Which excitation classes a density-matrix bound needs: AsO⁺, (6e, 6o)

The bond length is set to 1.56 Å. H is the Coulomb Hamiltonian of 6 electrons in the 6 natural orbitals of a ¹A₁ CASSCF/def2-SVP solution, with 17 inner orbitals (10 a₁, 1 a₂, 3 b₁, 3 b₂) kept full. This finite model is defined by its integrals in double precision, and its lower bounds say nothing about the continuum.

Orbitals (C2v labels; main atomic weights):
1 (a₁): σ; O 2p 70%, As 4p 25%
2 (b₁), 3 (b₂): π; O 2p 74%, As 4p 24%
4 (b₁), 5 (b₂): π*; As 4p 63%, O 2p 24%, non-valence 13%
6 (a₁): σ*; As 4p 45%, O 2p 16%, non-valence 21%

The determinant Φ with occupations |222000⟩ lies at −2308.3631 hartree. E is H's lowest singlet eigenvalue, in millihartree (mEh) from there, and −E will be called the correlation energy. If operators are sorted by whether each index is filled or empty in Φ, which classes tighten the lower bound?

Energy bounds are rounded outwards (lower ones down, upper ones up). The gaps and percentages that follow come from the printed numbers.

⟨H⟩ is linear in the one- and two-electron density matrices (the moments), so its minimum under conditions that every state obeys is a lower bound, here certified in interval arithmetic. The minimizing moments are called the optimum. With annihilators a, occupations n = a†a and their total N, ⟨B†B⟩ ≥ 0 for any linear combination B of monomials aa (D), a†a† (Q) or a†a (G). For aaa (T1) or a†aa (T2), the three-electron terms cancel in ⟨B†B + BB†⟩ ≥ 0. The moments are spin-invariant, and obey the sum rules ⟨X(N − 6)⟩ = ⟨XS_z⟩ = 0 for X = 1 or a†a.

Full CI (55 ¹A₁ functions) gives a state Ψ with the leading weights |222000⟩ 0.920, |211110⟩ 0.019, |202200⟩ 0.015, |220020⟩ 0.015, |112101⟩ 0.0098, |121011⟩ 0.0098 and occupations 1.967, 1.932, 1.932, 0.067, 0.067, 0.033. Ψ proves E ≤ −150.055 and is numerically exact, so a lower bound's gap to that is its own slack. DQG gives E ≥ −155.37 in 0.2 s, a gap of 5.315 mEh, or 3.5% of the correlation energy.

Write o for an annihilator on the filled orbitals 1, 2 and 3, and v for one on the empty 4, 5 and 6. The column Φ has ⟨B†B⟩, or ⟨B†B + BB†⟩, in Φ for a monomial B on distinct spin orbitals. Moments are uncertified. Barring one class of monomials from the B of DQG gives:
class | monomials | Φ | E ≥ without it | factor on the gap
oo (D) | C(6,2) = 15 | 1 | −159.19 | ×1.72
ov (D) | 6×6 = 36 | 0 | −155.46 | ×1.02
vv (D) | C(6,2) = 15 | 0 | −159.19 | ×1.72
o†o† (Q) | C(6,2) = 15 | 0 | −158.77 | ×1.64
o†v† (Q) | 6×6 = 36 | 0 | −155.69 | ×1.06
v†v† (Q) | C(6,2) = 15 | 1 | −158.77 | ×1.64
o†o (G) | 6×6 = 36 | 0 | −166.48 | ×3.09
o†v (G) | 6×6 = 36 | 0 | −946 | ×150
v†o (G) | 6×6 = 36 | 1 | −946 | ×150
v†v (G) | 6×6 = 36 | 0 | −170.3 | ×3.81

Without oo, the optimum violates D, for example on orbitals 2 [π] and 4 [π*]. Take B₁ = a₂↓a₂↑ and B₂ = a₄↓a₄↑.
rounded mean of | Ψ | optimum
B₁†B₁ = n₂↑n₂↓ | 0.951 | 0.951
B₂†B₂ = n₄↑n₄↓ | 0.018 | 0.017
B₁†B₂ = a†₂↑a†₂↓a₄↓a₄↑ | −0.127 | −0.145
In the last column the cross term's size exceeds the Cauchy–Schwarz limit √(0.951×0.017) = 0.127. For B = B₁ + 6B₂, ⟨B†B⟩ = 0.951 + 36×0.017 − 12×0.145 = −0.177, against 0.075 in Ψ.

Without v†v†, the optimum violates Q, for example on orbitals 2 [π] and 4 [π*]. Take B₁ = a†₄↑a†₄↓ and B₂ = a†₂↑a†₂↓.
rounded mean of | Ψ | optimum
B₁†B₁ = (1−n₄↑)(1−n₄↓) = 1 − n₄↑ − n₄↓ + n₄↑n₄↓ | 0.951 | 0.951
B₂†B₂ = (1−n₂↑)(1−n₂↓) = 1 − n₂↑ − n₂↓ + n₂↑n₂↓ | 0.018 | 0.019
B₁†B₂ = a₄↓a₄↑a†₂↑a†₂↓ = a†₂↑a†₂↓a₄↓a₄↑ | −0.127 | −0.145
In the last column the cross term's size exceeds the Cauchy–Schwarz limit √(0.951×0.019) = 0.134. For B = B₁ + 6B₂, ⟨B†B⟩ = 0.951 + 36×0.019 − 12×0.145 = −0.105, against 0.075 in Ψ.

Without o†v, the optimum violates G, for example on orbitals 1 [σ], 2 [π], 4 [π*] and 6 [σ*]. Take B₁ = a†₆↓a₁↓, B₂ = a†₄↓a₂↓ and B₃ = a†₁↑a₆↑.
rounded mean of | Ψ | optimum
B₁†B₁ = n₁↓(1−n₆↓) = n₁↓ − n₁↓n₆↓ | 0.982 | 0.832
B₂†B₂ = n₂↓(1−n₄↓) = n₂↓ − n₂↓n₄↓ | 0.965 | 0.830
B₃†B₃ = (1−n₁↑)n₆↑ = n₆↑ − n₁↑n₆↑ | 0.015 | 0.168
B₁†B₂ = a†₁↓a₆↓a†₄↓a₂↓ = −a†₁↓a†₄↓a₆↓a₂↓ | −0.018 | −0.002
B₁†B₃ = a†₁↓a₆↓a†₁↑a₆↑ = a†₁↑a†₁↓a₆↓a₆↑ | −0.071 | −0.373
B₂†B₃ = a†₂↓a₄↓a†₁↑a₆↑ = −a†₁↑a†₂↓a₆↑a₄↓ | 0.060 | 0.371
For B = B₁ − B₂ + 2B₃, the last column gives ⟨B†B⟩ = 0.832 + 0.830 + 4×0.168 + 2×0.002 − 4×0.373 − 4×0.371 = −0.638, against 1.519 in Ψ.

Now add one three-index class to DQG. An eigenvalue is the least value of a condition's mean square over B with coefficients of norm 1, here at the DQG optimum (– if above −10⁻⁵).
class | monomials | Φ | eigenvalue | E ≥ | gap closed
ooo (T1) | C(6,3) = 20 | 1 | – | −155.37 | 0%
oov (T1) | C(6,2)×6 = 90 | 0 | −0.0012 | −154.64 | 14%
ovv (T1) | 6×C(6,2) = 90 | 0 | −0.0011 | −154.88 | 9.2%
vvv (T1) | C(6,3) = 20 | 1 | – | −155.37 | 0%
o†oo (T2) | 6×C(6,2) = 90 | 0 | – | −155.37 | 0%
o†ov (T2) | 6×6×6 = 216 | 0 | −0.0015 | −154.50 | 16%
o†vv (T2) | 6×C(6,2) = 90 | 1 | – | −155.37 | 0%
v†oo (T2) | 6×C(6,2) = 90 | 1 | – | −155.37 | 0%
v†ov (T2) | 6×6×6 = 216 | 0 | −0.0015 | −154.48 | 17%
v†vv (T2) | 6×C(6,2) = 90 | 0 | – | −155.37 | 0%

Within v†ov, the DQG optimum violates T2, for example on orbitals 1 [σ], 3 [π], 4, 5 [π*] and 6 [σ*]. Take B₁ = a†₄↓a₅↑a₃↑ and B₂ = a†₄↓a₆↑a₁↑ (braces are anticommutators).
rounded mean of | Ψ | DQG
{B₁†, B₁} = n₃↑(1−n₄↓)n₅↑ + (1−n₃↑)n₄↓(1−n₅↑) = n₄↓ − n₃↑n₄↓ + n₃↑n₅↑ − n₄↓n₅↑ | 0.00106 | 0.00046
{B₂†, B₂} = n₁↑(1−n₄↓)n₆↑ + (1−n₁↑)n₄↓(1−n₆↑) | 0.00096 | 0.00000
{B₁†, B₂} = [(1−n₄↓) + n₄↓]a†₃↑a†₅↑a₆↑a₁↑ = a†₃↑a†₅↑a₆↑a₁↑ | 0.00052 | 0.00060
In the last column B₂ has a mean square of about zero, which by Cauchy–Schwarz leaves no room for such a cross term. For B = B₁ − B₂, ⟨B†B + BB†⟩ = 0.00046 + 0.00000 − 2×0.00060 = −0.00074, against 0.00098 in Ψ. Alone, this 2×2 block gains next to nothing.

Two classes in the same B also bring their cross terms. The best six of the 21 pairs within T1 or T2:
pair | their separate shares | E ≥ | gap closed
o†oo with v†ov | 0% and 17% | −154.23 | 21%
o†ov with v†vv | 16% and 0% | −154.23 | 21%
o†vv with v†ov | 0% and 17% | −154.23 | 21%
o†ov with v†ov | 16% and 17% | −154.36 | 19%
o†ov with v†oo | 16% and 0% | −154.41 | 18%
v†ov with v†vv | 17% and 0% | −154.46 | 17%

Across o†oo and v†ov, the DQG optimum violates T2, for example on orbitals 1 [σ], 2 [π], 4 [π*] and 6 [σ*]. Take B₁ = a†₁↓a₂↑a₁↑ and B₂ = a†₄↓a₆↑a₁↑.
rounded mean of | Ψ | DQG
{B₁†, B₁} = n₁↑(1−n₁↓)n₂↑ + (1−n₁↑)n₁↓(1−n₂↑) = n₁↓ − n₁↑n₁↓ + n₁↑n₂↑ − n₁↓n₂↑ | 0.00844 | 0.00824
{B₂†, B₂} = n₁↑(1−n₄↓)n₆↑ + (1−n₁↑)n₄↓(1−n₆↑) | 0.00096 | 0.00000
{B₁†, B₂} = [n₁↑ + (1−n₁↑)]a†₂↑a†₄↓a₆↑a₁↓ = a†₂↑a†₄↓a₆↑a₁↓ | −0.00098 | −0.00154
In the last column B₂ has a mean square of about zero, which by Cauchy–Schwarz leaves no room for such a cross term. For B = B₁ + 4B₂, ⟨B†B + BB†⟩ = 0.00824 + 16×0.00000 − 8×0.00154 = −0.00408, against 0.01596 in Ψ. Alone, this 2×2 block gains next to nothing.

Across o†ov and v†vv, the DQG optimum violates T2, for example on orbitals 2, 3 [π] and 4, 5 [π*]. Take B₁ = a†₄↓a₅↓a₅↑, B₂ = a†₂↓a₅↑a₃↓ and B₃ = a†₂↑a₅↑a₃↑.
rounded mean of | Ψ | DQG
{B₁†, B₁} = (1−n₄↓)n₅↑n₅↓ + n₄↓(1−n₅↑)(1−n₅↓) = n₄↓ − n₄↓n₅↑ − n₄↓n₅↓ + n₅↑n₅↓ | 0.03777 | 0.04437
{B₂†, B₂} = (1−n₂↓)n₃↓n₅↑ + n₂↓(1−n₃↓)(1−n₅↑) | 0.01872 | 0.02055
{B₃†, B₃} = (1−n₂↑)n₃↑n₅↑ + n₂↑(1−n₃↑)(1−n₅↑) | 0.00283 | 0.00305
{B₁†, B₂} = −[n₅↑ + (1−n₅↑)]a†₂↓a†₅↓a₄↓a₃↓ = −a†₂↓a†₅↓a₄↓a₃↓ | 0.02525 | 0.03010
{B₁†, B₃} = −[n₅↑ + (1−n₅↑)]a†₂↑a†₅↓a₄↓a₃↑ = −a†₂↑a†₅↓a₄↓a₃↑ | 0.00770 | 0.01149
{B₂†, B₃} = −[n₅↑ + (1−n₅↑)]a†₂↑a†₃↓a₃↑a₂↓ = −a†₂↑a†₃↓a₃↑a₂↓ | 0.00466 | 0.00730
For B = B₁ − B₂ − B₃, the last column gives ⟨B†B + BB†⟩ = 0.04437 + 0.02055 + 0.00305 − 2×0.03010 − 2×0.01149 + 2×0.00730 = −0.00061, against 0.00274 in Ψ. Alone, this 3×3 block gains next to nothing.

From the best pair, classes are added according to the eigenvalue that they expose at the last optimum.
added | eigenvalue | spin-adapted operators | E ≥ | gap over −E | DQG gap closed | seconds
o†oo, v†ov | −0.0019 | 117 | −154.23 | 2.8% | 21% | 0.2
o†vv | −0.0014 | 153 | −153.22 | 2.1% | 40% | 0.2
v†vv | −0.0011 | 189 | −151.900 | 1.2% | 65% | 0.2
o†ov | −0.00090 | 270 | −151.430 | 0.92% | 74% | 0.4
v†oo | −0.00021 | 306 | −151.191 | 0.76% | 79% | 0.5
ooo, oov, ovv, vvv | not calculated | 396 | −151.191 | 0.76% | 79% | 0.6

With 30% of the operators, o†oo and v†ov bring 27% of what all of T1 and T2 bring.